Error bounds on the quadrupole moment Θ_xx of 3-borylthiophene

3-Borylthiophene, C₄H₅BS, is the planar ring S–CH–C(BH₂)–CH–CH, numbered 1 to 5 in that order, with B6 on C3. The ring atoms lie on a circle in the yz plane, with z pointing from its centre to S1 and numbers increasing from +z towards +y, and outside bonds are radial (120° angles within substituents). It has S1–C2 = 1.70, C2–C3 = 1.40, C3–C4 = 1.44, C4–C5 = 1.38, C5–S1 = 1.72, C3–B6 = 1.54, C–H = 1.09 and B–H = 1.19 Å. Ĥ is the Coulomb Hamiltonian of 6 π electrons (44 more are frozen) in 6 orbitals: π₁² π₂² π₃² of Hartree–Fock (RHF) in cc-pVDZ, and the 3 virtual π combinations closest to the STO-3G space. Its rounded integrals define a finite-basis problem, not the continuum one. Energies are in mEh, with totals counted from E(RHF) = −576.570 Eh. The Fock levels are π₁ −527 (33% on S1), π₂ −349 (50% on S1), π₃ −336 (38% on C5), π₄ 162 (48% on B6), π₅ 245 (35% on C5) and π₆ 402 (41% on C3). Percentages are uncertified weights of orbitals on atoms and, below, of vectors in excitations i → a of the RHF determinant (only the largest are listed).

ψ is the lowest of 175 ¹A′ states (in Cs), and A is the quadrupole moment Θ_xx, ½Σq(3x² − r²) over all charges q, about the centre of nuclear charge (in ea₀²). Operators are projected on these states. Atomic orbitals are the valence STO-3G functions, projected on the active orbitals and Löwdin-orthogonalized. Enclose ⟨A⟩ in ψ from the means E, a and standard deviations σ, Δ of Ĥ, A in trial states φ: Ritz vectors in the Hartree–Fock determinant's Krylov spaces. A sharp floor under the second level may be used. Bounds are rounded outwards. Widths are taken from the printed bounds; other table entries, intermediate steps and diagnostics use unrounded values.

As an exception, ratios quoted in the text come from the printed numbers. Bounds on sin θ are rounded up, and the worst-case cos θ down.

The one-electron matrix of A has the rounded eigenvalues 0.23, 1.26, 1.74, 2.29, 3.32, 10.59, and the nuclei and frozen electrons add −11.62. Filling the unrounded ones from either end with 3 pairs gives A₋ = −5.2 ≤ A ≤ A₊ = 20.8. Shell by shell, RHF gives −11.625 (nuclei and frozen electrons) + 2×0.908 (π₁) + 2×1.782 (π₂) + 2×1.750 (π₃) ≈ −2.75. The determinant's Δ² = 2×1.05² (π₂ → π₆) + 2×0.943² (π₃ → π₄) + 2×0.931² (π₂ → π₅) + 2×0.760² (π₃ → π₆) + 2×0.589² (π₂ → π₄) + 2×0.566² (π₁ → π₄) + … ≈ 3.02², and its σ² = 188² is 12% π₃² → π₅², 7.4% π₁ π₃ → π₅ π₆ and 7.3% π₂ π₃ → π₅ π₆. The second ¹A′ level (44% π₂ → π₄), rounded down, is β = 226. A verified Cholesky factorization of Ĥ − β plus a rank-one term proves that only ψ lies below it (this step needs the whole matrix, and is not timed below).

Write ψ = φ cos θ + χ sin θ, with χ ⊥ φ. Any admixture of levels above β adds to the spread of φ's energy, so (Temple, Eckart) tan θ ≤ σ/(β − E), which for Krylov 2 is 66.33/(226 + 40.8): at worst, sin θ = 0.2413 and cos θ = 0.9704. If B ⪰ 0 has mean b in φ, Cauchy–Schwarz gives ⟨B⟩ ≥ ⟨ψ|B|φ⟩²/b ≥ (b cos θ − Δ sin θ)²/b for a positive bracket (Weinhold). Here a = −2.63 and Δ = 2.941. For B = A + 5.2 the bracket is 2.57×0.9704 − 2.941×0.2413 = 1.78, so ⟨A⟩ ≥ −5.2 + 1.78²/2.57 ≈ −4.0. For B = 20.8 − A the bracket is 23.43×0.9704 − 2.941×0.2413 = 22.03, so ⟨A⟩ ≤ 20.8 − 22.03²/23.43 ≈ 0.1.

The same steps for each trial state, with the milliseconds taken to find it, give:
φ | dimension | ms | E | σ | a | Δ | sin θ ≤ | lower | upper
RHF | 1 | <0.1 | 0.0 | 188 | −2.75 | 3.02 | 0.639 | A₋ | 9.7
Krylov 2 | 2 | 0.2 | −40.8 | 66.3 | −2.63 | 2.94 | 0.242 | −4.0 | 0.1
Krylov 4 | 4 | 0.2 | −45.0 | 12.6 | −2.60 | 2.96 | 0.0467 | −2.88 | −2.27
Krylov 6 | 6 | 0.3 | −45.1 | 4.61 | −2.60 | 2.96 | 0.0170 | −2.70 | −2.49
Krylov 8 | 8 | 0.4 | −45.2 | 1.47 | −2.600 | 2.95 | 0.00542 | −2.632 | −2.567
Krylov 12 | 12 | 0.5 | −45.2 | 0.165 | −2.6042 | 2.95 | 0.000610 | −2.6079 | −2.6006
Krylov 16 | 16 | 0.6 | −45.2 | 0.0118 | −2.60500 | 2.94 | 4.36×10⁻⁵ | −2.60526 | −2.60473

The RHF value, −2.745317, is first excluded by Krylov 6, and Krylov 16 proves that correlation in this space raises ⟨A⟩ by 0.14005 to 0.14059 ea₀². ⟨A⟩ is negative, as Krylov 4 is the first to prove. The width at Krylov 16 is 0.38% of 0.140, the distance from RHF's −2.745 to the uncertified true −2.605.

Diagonalization (uncertified) gives E₀ = −45.16 and ⟨A⟩ = −2.604987, and locates the slack. For some of the trial states, the table compares the bound on sin θ that an exact E₀ would allow with the true value, and then shows what the error χ is made of and how much it changes ⟨A⟩:
φ | E − E₀ | Eckart's √((E − E₀)/(β − E₀)) | true sin θ | χ | unsigned cosine of χ and (A − a)φ | linear term, sin 2θ ⟨χ, Aφ⟩ | ⟨A⟩ − a
Krylov 2 | 4.4 | 0.13 | 0.076 | 79% doubles | 0.011 | 0.0050 | 0.026
Krylov 4 | 0.17 | 0.025 | 0.018 | 50% doubles | 0.039 | −0.0041 | −0.0029
Krylov 6 | 0.021 | 0.0088 | 0.0066 | 80% singles | 0.15 | −0.0057 | −0.0056
Krylov 8 | 0.0022 | 0.0029 | 0.0021 | 73% singles | 0.41 | −0.0051 | −0.0051
Krylov 12 | 2.7×10⁻⁵ | 0.00032 | 0.00022 | 75% singles | 0.58 | −0.00077 | −0.00077

At Krylov 4, the bound on sin θ is 2.6 times the truth: it allows for an error only 271 above E₀, while the root-mean-square excitation is 722.

With Krylov 16's sin θ ≤ 4.36×10⁻⁵, other observables are bounded too:
observable | range | RHF | a | Δ | lower | upper
electron repulsion, Σ1/r_ij over pairs of the 6 active electrons (in Eh) | [3.34, 5.3] | 4.0907 | 4.011143 | 0.240 | 4.011121 | 4.011164
S1–B6 spin correlation, the scalar product of the π spins on the two atoms | [−0.75, 0.25] | −0.0099 | −0.010744 | 0.123 | −0.010755 | −0.010733